Saturation field of competing exchange on a five-coordinated tetragonal net, J = (1, −3, 1)

Spins 1/2 sit on an infinite five-coordinated tetragonal net. Its 3D cell has eight sites (A1 to A8), and A3(0,0,−1) is A3 shifted by (0,0,−1) cells. Each cell's 20 bonds form three symmetry classes:
class 1, J₁ = 1: A1–A6, A2–A8, A3–A4, A5–A7 (making dimers)
class 2, J₂ = −3: A1–A3, A1–A3(0,0,−1), A2–A5, A2–A5(0,0,−1), A4–A6, A4–A6(0,0,1), A7–A8, A7–A8(0,0,1) (making chains)
class 3, J₃ = 1: A1–A2, A1–A2(0,−1,0), A3–A7(0,−1,0), A3–A7(−1,−1,0), A4–A5, A4–A5(−1,0,0), A6–A8(−1,0,0), A6–A8(−1,−1,0) (making chains)
H = Σ J Sᵢ·Sⱼ − h Σ Sᶻᵢ counts each bond once, with ħ = 1. Bound h*, the least h at which the fully polarized state is a ground state.

Bounds are rounded outwards (lower ones down, upper ones up), and a tiny safety margin can shift even round values. Gaps come from the printed bounds.

Let p₁, p₂, p₃ average the singlet projector Π = 1/4 − S·S by class, and n average ν = 1/2 − Sᶻ. A cell's energy exceeds the polarized state's by −4p₁ + 24p₂ − 8p₃ + 8hn. Since 0 ≤ Πᵢⱼ ≤ νᵢ + νⱼ, and the antiferromagnetic couplings sum to 3 at A1, h* ≤ 3.

Give a magnon, or one flipped spin, the amplitudes u = −5, −5, −5, 8, −6, 7, 0, 1 on A1, A2, A3, A4, A5, A6, A7, A8, changing sign with each step along the second axis. A bond's Π is then (Δu)²/2, and by class Σ(Δu)² is 2 × 6² + 12² + 13² = 385, 6 × 1² = 6 and 2 × 5² + 6² + 8² + 10² + 2 × 14² = 642. So h* ≥ (385 − 3 × 6 + 642)/(2 × 225) = 1009/450 > 2.242.

This optimized state lies below the polarized one for h under its entry, by interval arithmetic.
state | h* ≥
one magnon, with Bloch phases (66°, 66°, 0°) per cell | 2.286
A search for compact bound states of two, three or four magnons found none that beats one magnon.

Spread the coefficients of −4p₁ + 24p₂ − 8p₃ + 8hn over a cluster to make an operator W, perhaps with added terms whose weights cancel over equivalent places. If W ≥ 0, then summing its symmetry copies shows that no state lies below the polarized one, so h* ≤ h. Here are four of 38 clusters tried with tuned weights, each the best trade-off of bound and simplicity in its size range, except III, picked as a weaker contrast:
I, a class-2 bond with two of its eight neighbours and two further sites: A1, A3, A2(0,−1,0), A7(0,−1,0), A5(0,−1,0), A8(0,−1,0)
II, a square with four of its twelve neighbours: A1, A3, A4, A6, A2, A5, A7(−1,−1,0), A8(−1,−1,0)
III, a class-1 bond with six of its eight neighbours: A1, A6, A2, A8(−1,−1,0), A3, A4, A3(0,0,−1), A4(0,0,−1)
IV, a square with eight of its twelve neighbours: A1, A3, A4, A6, A2, A5, A7(−1,−1,0), A8(−1,−1,0), A2(0,−1,0), A5(−1,0,0), A7(0,−1,0), A8(−1,0,0)
The table has the best h at which a search by Newton's method certified each, to 0.001, with the number of free weights in brackets.
cluster | sites | equal weights | tuned weights | added pair terms | added three-site terms | gap relative to 2.286 | seconds
I | 6 | 2.520 | 2.363 (3) | 2.289 (7) | 2.289 (11) | 0.13% | 0.7
II | 8 | 3.124 | 2.289 (2) | 2.288 (4) | none free | 0.087% | 3
III | 8 | 3.496 | 3.001 (3) | 3.001 (5) | 3.001 (9) | 31% | 3
IV | 12 | 4.687 | 2.289 (4) | 2.287 (12) | not run | 0.044% | 5

At h = 2.29, number the sites of II from 1 to 8 and share out these weights evenly:
Π, class 1, total −4: −4 over 1–4, 2–3
Π, class 2, total 24: 5.27 over 1–2, 3–4; 18.73 over 5–6, 7–8
Π, class 3, total −8: −8 over 1–5, 2–7, 3–6, 4–8
ν, total 18.32: 12.41 over 1, 2, 3, 4; 5.91 over 5, 6, 7, 8
With 1 to 6 flipped spins, W's lowest levels are 0.00089, 0.0018, 0.46, 0.90, 3.5, 6.5, and no other sector of flipped spins goes below the least of them. Interval Cholesky factorization proves W ≥ 0.00089 outside the polarized state, where it vanishes, so h* ≤ 2.29. The table's 2.289 comes from a separate certificate at that h, with the weights tuned to seven decimals.

The best upper bound is the table's entry for IV with added pair terms, whose certificate isn't printed. So 2.286 ≤ h* ≤ 2.287. The two sides are only 0.001 apart.